A correlation in the Ising ferromagnet on the triangular lattice

The infinite triangular lattice has a site at each integer (x,y). Bonds join sites that differ by (1,0), (0,1) or (1,−1). Each site has a spin + or −, and δᵢⱼ is 1 for equal spins and 0 otherwise. The Boltzmann weight has a factor (3/2)^δᵢⱼ for each bond. Up to a shift of the energy's zero, that is H = −ΣJσᵢσⱼ with βJ = 0.203. Bound ⟨δᵢⱼ⟩ on sites (0,0) and (1,0), averaged over the lattice's symmetries, in any periodic Gibbs state.

Bounds are rounded outwards (lower ones down, upper ones up), and the gaps between them come from the printed numbers.

Averaging over lattice symmetries and reversing all spins keeps a state Gibbs. In a Gibbs state any finite set of free sites has Boltzmann probabilities given its boundary (the Dobrushin–Lanford–Ruelle equations), but the boundary's distribution is unknown. So any quantity's average lies between its least and greatest conditional mean, and terms that average to zero by symmetry may be added to it first. The tables give these conditional means, with one boundary state for each distinct row of means, and in each ⟨X⟩ is the wanted average.

Let site 0 = (0,0) be free, with the boundary 1 = (1,0), 2 = (−1,0), 3 = (0,1), 4 = (0,−1), 5 = (1,−1), 6 = (−1,1). Take X = (δ₀₁ + δ₀₂ + δ₀₃ + δ₀₄ + δ₀₅ + δ₀₆)/6 and Y = (δ₁₃ + δ₁₅ + δ₂₄ + δ₂₆ + δ₃₆ + δ₄₅)/6. By symmetry ⟨X⟩ = ⟨Y⟩.
boundary | odds +:− | X | Y | X + (5/7)(X − Y)
++++++ | 729:64 | 729/793 | 1 | 4783/5551
+++++− | 81:16 | 421/582 | 2/3 | 0.764
++++−− | 9:4 | 22/39 | 1/3 | 0.729
+++−−+ | 9:4 | 22/39 | 2/3 | 0.491
+++−−− | 1:1 | 1/2 | 1/3 | 0.619
+−+−+− | 1:1 | 1/2 | 2/3 | 0.381
+−−+−+ | 1:1 | 1/2 | 0 | 0.857
X is least at +++−−−, +−+−+− and +−−+−+, so ⟨X⟩ ≥ 1/2. X + (5/7)(X − Y) is greatest at ++++++, so ⟨X⟩ ≤ 4783/5551.

Let sites 0 = (0,0) and 1 = (0,1) be free, with the boundary 2 = (1,0), 3 = (−1,0), 4 = (0,−1), 5 = (1,−1), 6 = (−1,1), 7 = (1,1), 8 = (0,2), 9 = (−1,2). Take X = δ₀₁, Y = (δ₀₃ + δ₀₅ + δ₁₇ + δ₁₉)/4, V = (δ₀₂ + δ₀₆ + δ₁₂ + δ₁₆)/4 and W = (δ₀₄ + δ₁₈)/2. By symmetry ⟨X⟩ = ⟨Y⟩, ⟨X⟩ = ⟨V⟩ and ⟨X⟩ = ⟨W⟩.
boundary | odds ++:+−:−+:−− | X | Y | V | W | X − (1/4)(X − Y) − (1/18)(X − V) − (1/8)(X − W) | X + (4/9)(X − Y) + (4/9)(X − V) + (2/9)(X − W)
++++++++ | 59049:5184:5184:1024 | 0.853 | 0.912 | 0.912 | 0.912 | 0.878 | 0.787
+++++++− | 6561:1296:576:256 | 0.7846 | 0.7021 | 0.8628 | 0.8628 | 0.778 | 0.769
++++++−+ | 6561:1296:576:256 | 0.7846 | 0.8628 | 0.8628 | 0.5414 | 0.778 | 0.769
++++++−− | 729:324:64:64 | 0.6715 | 0.6958 | 0.7815 | 0.6101 | 0.676 | 0.625
+++++−+− | 729:324:64:64 | 0.6715 | 0.6101 | 0.7815 | 0.7815 | 0.676 | 0.625
+++++−−− | 729:729:64:144 | 0.5240 | 333/476 | 0.6756 | 333/476 | 0.598 | 0.340
++++−+++ | 729:144:144:64 | 793/1081 | 873/1081 | 1/2 | 873/1081 | 0.748 | 7667/9729
++++−++− | 81:36:16:16 | 97/149 | 383/596 | 1/2 | 107/149 | 0.649 | 0.707
++++−+−+ | 81:36:16:16 | 97/149 | 107/149 | 1/2 | 169/298 | 0.649 | 0.707
++++−+−− | 81:81:16:36 | 117/214 | 269/428 | 1/2 | 279/428 | 0.578 | 0.508
++++−−+− | 81:81:16:36 | 117/214 | 279/428 | 1/2 | 259/428 | 0.578 | 0.508
++++−−−− | 324:729:64:324 | 0.450 | 0.731 | 1/2 | 0.731 | 0.558 | 0.240
+++−+++− | 729:144:144:64 | 793/1081 | 1/2 | 873/1081 | 873/1081 | 0.689 | 7667/9729
+++−++−+ | 729:144:144:64 | 793/1081 | 2827/4324 | 873/1081 | 1/2 | 0.689 | 7667/9729
+++−++−− | 81:36:16:16 | 97/149 | 1/2 | 107/149 | 169/298 | 0.606 | 0.707
+++−+−+− | 81:36:16:16 | 97/149 | 253/596 | 107/149 | 107/149 | 0.606 | 0.707
+++−+−−− | 81:81:16:36 | 117/214 | 56/107 | 259/428 | 279/428 | 0.557 | 0.508
+++−−++− | 9:4:4:4 | 13/21 | 1/2 | 1/2 | 13/21 | 0.583 | 0.725
+++−−+−+ | 9:4:4:4 | 13/21 | 47/84 | 1/2 | 1/2 | 0.583 | 0.725
+++−−+−− | 9:9:4:9 | 18/31 | 1/2 | 1/2 | 18/31 | 1241/2232 | 0.652
+++−−−+− | 9:9:4:9 | 18/31 | 67/124 | 1/2 | 1/2 | 1241/2232 | 0.652
++−+++−+ | 729:144:144:64 | 793/1081 | 873/1081 | 873/1081 | 208/1081 | 0.689 | 7667/9729
++−+++−− | 81:36:16:16 | 97/149 | 383/596 | 107/149 | 42/149 | 0.606 | 0.707
++−++−+− | 81:36:16:16 | 97/149 | 169/298 | 107/149 | 129/298 | 0.606 | 0.707
++−++−−− | 81:81:16:36 | 117/214 | 279/428 | 259/428 | 169/428 | 0.557 | 0.508
++−+−+−+ | 9:4:4:4 | 13/21 | 13/21 | 1/2 | 8/21 | 0.583 | 0.725
++−+−−+− | 9:9:4:9 | 18/31 | 18/31 | 1/2 | 13/31 | 1241/2232 | 0.652
++−−++−− | 9:4:4:4 | 13/21 | 1/2 | 13/21 | 8/21 | 0.560 | 0.725
++−−+−+− | 9:4:4:4 | 13/21 | 37/84 | 13/21 | 1/2 | 0.560 | 0.725
+−+−+−+− | 9:4:4:4 | 13/21 | 8/21 | 13/21 | 13/21 | 0.560 | 0.725
+−−−+−−− | 4:4:4:9 | 13/21 | 13/21 | 8/21 | 13/21 | 0.606 | 0.725
X − (1/4)(X − Y) − (1/18)(X − V) − (1/8)(X − W) is least at +++−−+−−, +++−−−+− and ++−+−−+−, so ⟨X⟩ ≥ 1241/2232. X + (4/9)(X − Y) + (4/9)(X − V) + (2/9)(X − W) is greatest at ++++−+++, +++−+++− and two other rows, so ⟨X⟩ ≤ 7667/9729.

Using every such identity gives a linear program for the boundary states' probabilities. Each row below adds one set of free sites, which replaces any that it contains. Gaps are relative to |⟨δᵢⱼ⟩ − 1/2|, the distance from random states, which is 0.168 at the Monte Carlo estimate ⟨δᵢⱼ⟩ ≈ 0.668.
region added | unknowns | ⟨δᵢⱼ⟩ ≥ | ⟨δᵢⱼ⟩ ≤ | gap | time
each single site | 8 | 0.500 | 0.862 | 215% | 0.01 s
(0,0), (0,1) | 44 | 0.572 | 0.777 | 122% | 0.03 s
(0,0), (1,0), (0,1) | 52 | 0.586 | 0.777 | 114% | 0.04 s
(0,0), (0,1), (0,2) | 204 | 0.603 | 0.738 | 80% | 0.2 s
(1,−1), (0,0), (1,0), (0,1) | 304 | 0.608 | 0.737 | 77% | 0.6 s
(0,0), (1,0), (0,1), (1,1), (0,2) | 528 | 0.621 | 0.736 | 68% | 2 s
(0,0), (1,0), (2,0), (0,1), (1,1), (0,2) | 376 | 0.624 | 0.736 | 67% | 2 s
(1,−1), (2,−1), (0,0), (1,0), (2,0), (0,1), (1,1) | 586 | 0.626 | 0.736 | 65% | 4 s

In row 5, the range is [0.484, 0.829] from one region and its own symmetries alone, the same with identities between single sites and [0.602, 0.741] with those between pairs. The largest shifts, in total variation, that each neighbour alone can cause in a site's distribution sum to as much as 6×5/26 ≈ 1.15, so Dobrushin's criterion does not apply. With the weight (3/2)^(δᵢⱼ) changed to w^(δᵢⱼ), row 5 gives [0.537, 0.540] at w = 8/7, [0.563, 0.581] at w = 5/4, [0.655, 0.958] at w = 2 and [0.691, 0.998] at w = 3.